Electrons at fillings 1/5, 4/11 and 5/7 of the n = 2 Landau level, in a square quantum well

Spin-polarized electrons on the infinite plane are confined to the n = 2 Landau level, with ν particles per flux quantum. Lengths are in magnetic lengths ℓ, and energies in e²/ℓ. The heights z and z′ are averaged over the lowest subband of a well of width 2, with density ∝ sin²(πz/2). The pair potential is v(r) = ⟨1/√(r² + (z − z′)²)⟩, with transform v̂(k) = (2π/k)⟨exp(−k|z − z′|)⟩. The level's form factor is F = 1 − x + (1/8)x², with x = k². We bound ε, the least interaction energy per particle less the uniform mean field, in this projected model.

Bounds are rounded outwards: lower ones and their terms down, and upper ones (the trial states' energies) up. Gaps and percentages come from the printed numbers.

The guiding centres Rⱼ have a structure factor s = ⟨|Σⱼ exp(ik·Rⱼ)|²⟩/N ≥ 0, averaged over angles and without the mean density's peak. Write x = k² and [f] = ∫s f exp(−x/2) dx. A particle has on average aₘ = 2ν − 2(−1)ᵐ + [Lₘ] ≥ 0 partners of relative angular momentum m, with Laguerre's Lₘ(x). The statistics make aₘ = 0 for even m. Pairs of holes can't be negative in number either, so aₘ ≥ 8 − 4/ν for odd m. With U = (1 − x + (1/8)x²)² v̂/(4π), ε = ε₀ + [U]/2, where ε₀ = −½∫U exp(−x/2) dx = −0.29002, rounded down. Since s ≥ 0, any W ≤ U has [W] ≤ [U]. A certificate is a W whose moment the constraints bound from below. Interval arithmetic proves each inequality for all x > 0.

Those are the pair constraints. For three-fermion operators O, ⟨O†O + OO†⟩ ≥ 0 gives matrix conditions on the same unknowns. T2 is for a pair with odd m and a hole with angular momentum j about it, up to some m + j. Its diagonal is aₘ/4 + [ψ] ≥ 1, where ψ = 2(i!/(i + l)!) xˡ Lᵢ⁽ˡ⁾(x)² exp(−x/2), i = min(m, j) and l = |m − j|. T1 is for three particles, up to some total angular momentum, and starts with 3a₁ + a₃ ≥ 16 − 16/(3ν).

ν = 1/5.
W = 0.0405L₀ + 0.0193L₂ + 0.0135L₃ + 0.028L₄ + 0.0085L₅ = 0.1098 − 0.2336x + 0.3128x²/2 − 0.2105x³/6 + 0.0705x⁴/24 − 0.0085x⁵/120 ≤ U

x | 0.5 | 1.2 | 2 | 5.3 | 7 | 10 | 13.4
U | 0.1522 | 0.0001 | 0.0534 | 0.0636 | 0.0013 | 0.7428 | 4.757
W | 0.0279 | −0.00001 | 0.0323 | 0.0635 | −0.0329 | 0.6221 | 4.756

So [W] = 0.1316 − 0.2196ν + 0.0135a₃ + 0.0085a₅, and ε ≥ −0.29002 + 0.04384 = −0.24618.

ν = 4/11. Use T2 for m = 1 and j = 1, with ψ = 2(1 − x)² exp(−x/2). The optimum with pair constraints alone violates it, with a₁/4 + [ψ] = 0.840.
W = 0.01911L₀ + 0.009875L₁ + 0.01013L₂ + 0.0198L₄ + 0.00462L₅ + 0.0395ψ = 0.063535 − 0.132435x + 0.17513x²/2 − 0.1254x³/6 + 0.0429x⁴/24 − 0.00462x⁵/120 + 0.0395ψ ≤ U

x | 0.5 | 1.2 | 2 | 4 | 5.7 | 10 | 14.4
U | 0.1522 | 0.0001 | 0.0534 | 0.1275 | 0.0394 | 0.7428 | 6.939
W | 0.0321 | −0.0001 | 0.0382 | 0.1116 | 0.0393 | 0.6638 | 6.939

So [W] = 0.10859 − 0.12707ν + 0.00462a₅ + 0.0395(a₁/4 + [ψ] − 1), and ε ≥ −0.29002 + 0.03119 = −0.25883.

ν = 5/7. Use T2 for m = 3 and j = 2, with ψ = (2/3)x(3 − 3x + (1/2)x²)² exp(−x/2). The optimum with pair constraints alone violates it, with a₃/4 + [ψ] = 0.919.
W = 0.0407L₀ + 0.0145L₂ + 0.017875L₃ + 0.0294L₄ + 0.007L₅ + 0.0195ψ = 0.109475 − 0.235225x + 0.314525x²/2 − 0.205475x³/6 + 0.0644x⁴/24 − 0.007x⁵/120 + 0.0195ψ ≤ U

x | 0.5 | 1.2 | 2 | 4 | 7 | 10 | 15
U | 0.1522 | 0.0001 | 0.0534 | 0.1275 | 0.0013 | 0.7428 | 8.521
W | 0.0404 | 0.00003 | 0.0447 | 0.1273 | 0.0008 | 0.7010 | 8.468

So [W] ≥ 0.03055 + 0.013(a₃ − 12/5) + 0.007(a₅ − 12/5) + 0.0195(a₃/4 + [ψ] − 1), and ε ≥ −0.29002 + 0.01527 = −0.27475.

Upper bounds come from Hartree–Fock states. Uniform occupation gives νε₀, and each density wave adds its direct energy less its exchange.

State | ν = 1/5 | ν = 4/11 | ν = 5/7
uniform occupation | −0.0580 | −0.1054 | −0.2071
stripes | −0.1998 (period 6.2) | −0.2295 (period 6.2) | −0.2609 (period 6.2)
triangular Wigner crystal | −0.2183 | −0.2177 | −0.2601 (of holes)
triangular crystal of 2-particle bubbles | −0.2099 | −0.2351 | −0.2665 (of holes)
triangular crystal of 3-particle bubbles | −0.1658 | −0.2342 | −0.2599 (of holes)
triangular crystal of 4-particle bubbles | – | −0.2186 | −0.2472 (of holes)

Optimized lower bounds follow, first from the pair constraints up to a given m, and last with one group of them left out.

Constraints | ν = 1/5 | ν = 4/11 | ν = 5/7 | Time
s ≥ 0 alone | −0.2901 | −0.2901 | −0.2901 | –
m ≤ 1 | −0.2901 | −0.2901 | −0.2901 | 0.1 s
m ≤ 3 | −0.2901 | −0.2901 | −0.2901 | 0.1 s
m ≤ 5 | −0.2461 | −0.2622 | −0.2761 | 0.08 s
m ≤ 7 | −0.2398 | −0.2611 | −0.2747 | 0.1 s
m ≤ 11 | −0.2394 | −0.2606 | −0.2747 | 0.1 s
m ≤ 15 | −0.2393 | −0.2606 | −0.2746 | 0.1 s
m ≤ 19 | −0.2392 | −0.2606 | −0.2746 | 0.2 s
pairs and T1 to 15 | −0.2392 | −0.2600 | −0.2746 | 0.3 s
pairs and T2 to 4 | −0.2392 | −0.2573 | −0.2746 | 0.2 s
pairs and T2 to 10 | −0.2388 | −0.2550 | −0.2737 | 0.5 s
pairs and T1 to 15 and T2 to 16 | −0.2379 | −0.2529 | −0.2733 | 1.2 s
m ≤ 19 without the statistics' zeros | −0.2393 | −0.2610 | −0.2746 | –
m ≤ 19 without aₘ ≥ 0 | −0.2582 | −0.2648 | −0.2746 | –
m ≤ 19 without hole pairs | – | – | −0.2787 | –

With gaps relative to the best trial state's gain over uniform occupation:
At ν = 1/5, −0.2379 ≤ ε ≤ −0.2183 (12%); T1 and T2 close 6.2% of the gap that pairs leave.
At ν = 4/11, −0.2529 ≤ ε ≤ −0.2351 (14%); T1 and T2 close 30% of the gap that pairs leave.
At ν = 5/7, −0.2733 ≤ ε ≤ −0.2665 (11%); T1 and T2 close 16% of the gap that pairs leave.

The first amplitudes at the relaxations' optima are uncertified, and 0 means under 0.0005.

m | 1 | 3 | 5 | 7
pseudopotential Vₘ | 0.348 | 0.301 | 0.249 | 0.202
ν = 1/5: aₘ with pair constraints | 0.09 | 0 | 0 | 0
with T1 and T2 | 0.18 | 0 | 0 | 0.59
in the best trial state | 0.01 | 0.17 | 0.71 | 1.39
ν = 4/11: aₘ with pair constraints | 1.48 | 0 | 0 | 2.53
with T1 and T2 | 1.33 | 0.36 | 0.41 | 2.44
in the best trial state | 1.07 | 0.58 | 1.37 | 1.85
ν = 5/7: aₘ with pair constraints | 2.77 | 2.40 | 2.40 | 2.45
with T1 and T2 | 2.77 | 2.40 | 2.40 | 3.16
in the best trial state | 2.80 | 2.46 | 2.64 | 2.87